The vertical singlet–triplet gap of benzofuran, by partitioning

Benzofuran, C₈H₆O, has the SMILES c1ccc2occc2c1, whose order numbers its heavy atoms. It is held planar, with these (y, z) in Å: C1 (0.54, −1.97), C2 (−0.87, −1.93), C3 (−1.55, −0.72), C4 (−0.77, 0.44), O5 (−1.24, 1.72), C6 (−0.13, 2.53), C7 (1.02, 1.82), C8 (0.64, 0.43), C9 (1.30, −0.81). Hydrogens lie on the outer bisectors, with C–H = 1.09 Å. Ĥ is the Coulomb Hamiltonian of 8 of its 10 valence π electrons (54 electrons in all are frozen) in 8 orbitals: π₂² π₃² π₄² π₅² of Hartree–Fock (RHF) in 6-31G, and the 4 virtual π combinations closest to the STO-3G space. Its rounded integrals define a finite-basis problem, not the continuum one. Energies are in mEh, with totals counted from E(RHF) = −381.130 Eh. The Fock levels are π₂ −492, π₃ −410 (34% on C7), π₄ −327 (30% on C1), π₅ −305 (22% each on C2 and C6), π₆ 191 (23% on C6), π₇ 234, π₈ 313 (33% on C7) and π₉ 463 (21% on C8). Percentages are uncertified weights of orbitals on atoms and, below, of vectors in excitations i → a of the RHF determinant (only the largest are listed). The active orbitals are then relaxed to minimize the mean energy of the two states below (CASSCF), and keep their names.

Bound G = E(triplet) − E(singlet) between the lowest states of each spin in these orbitals (labels in Cs), from growing sets of perturbatively selected configurations. Bounds are rounded outwards. Widths are taken from the printed bounds; other table entries, intermediate steps and diagnostics use unrounded values.

As an exception, the bounds on G come from the printed bounds on the two energies. The Ritz bound U is rounded up.

Each set starts from the heaviest configuration in its spin's lowest state, as found by an untimed diagonalization. The kept configurations give a Ritz bound U, with residual r. Replacing Ĥ's block among the others by anything smaller gives a lower bound, as a small Schur complement. Two choices are a flat floor q, and a scaled diagonal U + κ(D − U), with D each configuration's mean energy. The best q and κ are found from that whole block, and proved by Cholesky factorizations. For small r, the scaled bound is usually about U − e₂/κ, where e₂ = Σr²/(D − U) is the second-order correction.

The singlet (1764 ¹A′ states) starts from RHF's occupations. Its largest second-order terms are 10.6 (π₄ π₅ → π₆ π₇), 8.78 (π₄² → π₇²) and 8.24 (π₃ π₅ → π₆ π₈). With a residual norm of 252.91 and q = 91, the flat bound is 46.47 − √(44.53² + 252.91²) ≈ −210.4.
kept | ms | U | ‖r‖ | q | flat bound | e₂ | κ | scaled bound | state that limits κ
1 | 1900 | 2.0 | 253 | 91 | −210.4 | 85.9 | 0.18 | −190.7 | 32% π₄ → π₆
7 | 3200 | −33.1 | 222 | 93 | −211.8 | 53.2 | 0.23 | −179.2 | 29% π₄ → π₆
29 | 1900 | −66.4 | 158 | 101 | −176.2 | 22.6 | 0.29 | −135.6 | 28% π₄ → π₆
116 | 2000 | −84.9 | 96.2 | 198 | −127.1 | 6.61 | 0.47 | −101.1 | 3.6% π₂ π₅ → π₆²
313 | 1700 | −90.6 | 56.1 | 247 | −103.3 | 1.95 | 0.51 | −95.1 | 1.5% π₂² π₃ → π₇ π₈²
794 | 3100 | −92.60 | 26.0 | 378 | −94.39 | 0.372 | 0.64 | −93.24 | 1.8% π₂² π₃ → π₇ π₈²
With 313 kept, the scaled bound is 2.1 under the uncertified −93.019, and the flat one 10. Plain U − e₂ is no bound: with 1 kept it gives −83.9, above that −93.019.

The triplet (2352 ³A′ states) starts from π₅ → π₆. Left outside is a state that is 54% π₄ → π₇, too low for a useful κ. With a residual norm of 250.33 and q = 74, the flat bound is 123.24 − √(49.24² + 250.33²) ≈ −131.9.
kept | ms | U | ‖r‖ | q | flat bound | e₂ | κ | scaled bound | state that limits κ
1 | 3600 | 172.5 | 250 | 74 | −131.9 | – | – | – | 54% π₄ → π₇
7 | 3300 | 119.5 | 224 | 91 | −123.7 | – | – | – | 46% π₄ → π₆
35 | 3800 | 87.0 | 185 | 121 | −99.2 | 36.7 | 0.10 | −67.9 | 39% π₃ → π₆
131 | 4900 | 62.5 | 134 | 241 | −30.8 | 16.5 | 0.33 | 8.2 | 15% π₄ π₅ → π₆²
402 | 4300 | 48.3 | 85.4 | 395 | 18.9 | 5.65 | 0.48 | 33.8 | 7.6% π₄² → π₆ π₇
1059 | 9600 | 42.5 | 42.1 | 557 | 38.2 | 1.11 | 0.63 | 40.5 | 1.5% π₂² π₅² → π₆ π₇ π₈²
With 402 kept, the scaled bound is 7.4 under the uncertified 41.189, and the flat one 22. Plain U − e₂ is no bound: with 35 kept it gives 50.3, above that 41.189. Ignoring the signs outside the kept 402, as Gershgorin's discs do, would cut κ from 0.48 to −1.46.

Row by row, with the better lower bound, G lies in [−133.9, 363.2], [−90.6, 298.7], [−1.5, 222.6], [93.1, 163.6], [124.4, 143.4] and [133.10, 135.74]. The last is [3.621, 3.694] eV, with a width of 2.0% of the uncertified |G| = 134.2 mEh. In this space the singlet is lower, as row 4 is the first to show.